A bulk donor with Rashba coupling, in a Zeeman field

In effective atomic units, H = ½p² + 0.6(σ_xp_y − σ_yp_x) − σ_z − 1/r, with Pauli matrices σ. Enclose E, the lowest level with J_z = L_z + σ_z/2 = −3/2 and even parity in z, in the 3D continuum.

Bounds are rounded outwards (lower ones down, upper ones up). Gaps and percentages come from the printed numbers.

Without the attraction, H₀ has the lowest band ½p² − √((0.6p_y)² + (0.6p_x)² + 1²). At its minimum the spin lies along the field, and the energy is E₀ = −1.

Absorbing the coupling into a matrix gauge field costs at most (0.36 + 0.36)/2, so the diamagnetic inequality gives E ≥ −0.5 − 0.36 − 1 = −1.86. Giving 0.335p² to the attraction puts its lowest level in this sector, n = 2, at −0.125/0.67. Then the band of H₀ − 0.335p² starts at −0.6²/0.66 − 0.33·1²/0.72 = −265/264. Together, E ≥ −1.19036. From above, the trial function r e^(−λr) with nℓ, m, spin = 2p, −1, ↓ has ⟨H⟩ = 0.5λ² − 0.5λ + 1, and λ = 0.5 gives E ≤ 0.875.

To prove E ≥ ε, show that H − ε has no negative eigenvalue. For a share t of the kinetic energy, write H − ε = [t(p² + λ²)/2 − 1/r] + W. The bracket is diagonal in the Sturmians, which are Coulomb functions with the common exponent λ and ⟨1/r⟩ = 1. Its entries are tλn − 1, with n = radial nodes + ℓ + 1, so only the first few are negative. If W ≥ 0, then W ≥ WP(PWP)⁻¹PW for any projector P (Aronszajn), and with P on a few Sturmians that leaves a finite matrix. For one function φ, with w = ⟨s, Wφ⟩ on each Sturmian s, the determinant changes sign, so that one negative eigenvalue is lifted, if ⟨φ, Wφ⟩ + Σw²/(tλn − 1) < 0. Sturmians left out of a table have w = 0.

Take t = 0.6, λ = 0.6 and ε = −1.109. Then the band of H₀ − 0.3p² starts at −1. That is at least ε + tλ²/2 = −1.001, so W ≥ 0. For the single Sturmian φ with nℓ, m, spin = 2p, −1, ↓,
  Wφ = [0.48/r + 0.929 + 0.6(σ_xp_y − σ_yp_x) − σ_z]φ.
The table has each operator's element between s and φ at λ = 1. By scaling, w is their sum with the weights 0.929/0.6 ≈ 1.5483, 0.6 and −1/0.6 ≈ −1.6667, plus 0.48 for s = φ.
s (nℓ, m, spin) | overlap | σ_xp_y − σ_yp_x | σ_z | w | tλn − 1 | w²/(tλn − 1)
2p, −1, ↓ | 2 | 0 | −2 | 6.910 | −0.28 | −170.5
3p, −1, ↓ | −1 | 0 | 1 | −3.215 | 0.08 | 129.2
3d, −2, ↑ | 0 | −2 | 0 | −1.200 | 0.08 | 18.00
The last column and ⟨φ, Wφ⟩ = 6.910 add up to −16 < 0. That lifts the bracket's only negative entry, so E ≥ −1.109.

Now P takes all Sturmians with n ≤ N. The upper bound is Rayleigh–Ritz's in the same shells, with its own λ, and both are checked in interval arithmetic.
N | functions | λ | t | lower | upper | gap/binding | seconds, given λ
2 | 1 | 0.55 | 0.651 | −1.10 | 0.9 | 25 | 0.01
3 | 3 | 0.5 | 0.67 | −1.0880 | −1.0784 | 0.12 | 0.009
4 | 6 | 0.5 | 0.65 | −1.08193 | −1.08069 | 0.015 | 0.009
6 | 15 | 0.6 | 0.45 | −1.081351 | −1.0813211 | 3.7e-4 | 0.009
8 | 28 | 0.6 | 0.45 | −1.08133171 | −1.08133083 | 1.1e-5 | 0.01
11 | 55 | 0.6 | 0.45 | −1.0813310157 | −1.0813310070 | 1.1e-7 | 0.01
The binding energy obeys 0.0813310070 ≤ E₀ − E ≤ 0.0813310157, and relative gaps use its lower end. The earlier lower bounds fall short of the best upper one by 957% (diamagnetic inequality), 134% (shared kinetic energy) and 34% (one-function projection).

Perturbation theory from −1/8 adds 1 at first order, and −0.72 (ℓ = 2) at second order. Its total, 0.16, is above the best upper bound by 1530% of the binding energy.

Keeping only the lowest angular momenta, at N = 8 and the same λ, with t searched afresh:
max ℓ | its weight in ψ at N = 11 (uncertified) | lower | upper
1 | 0.0169 | −1.11 | 0.9
2 | 0.9751 | −1.100 | −1.0786
3 | 0.0016 | −1.08210 | −1.08076
4 | 0.0062 | −1.08173 | −1.081290
5 | 2.3e-5 | −1.0813364 | −1.0813250

The best Ritz function's moments (uncertified), with the first trial's in brackets, are ⟨1/r⟩ ≈ 0.163 (0.250), ⟨r⟩ ≈ 7.19 (5.00), ⟨σ_xp_y − σ_yp_x⟩ ≈ −0.123 (0) and ⟨σ_z⟩ ≈ 0.963 (−1.00).

Varying a factor on the coupling, which leaves E₀ the same:
factor | binding at least | at most
0.3 | 0.057193 | 0.057195
0.7 | 0.065836 | 0.065838
1 | 0.081331 | 0.081332
1.4 | 0.133892 | 0.133905

The sector's lowest level of H + gσ_z is concave in g, and its slope is the mean ⟨σ_z⟩. So the chords between lower bounds at ±g and E ≤ −1.0813310070 enclose that mean.
g | lower at g | lower at −g | mean ≥ | ≤
0.3 | −0.7998039342 | −1.3734634657 | 0.938 | 0.974
0.03 | −1.0524948840 | −1.1102591677 | 0.9612 | 0.9643
0.003 | −1.0784430844 | −1.0842198660 | 0.96264 | 0.96296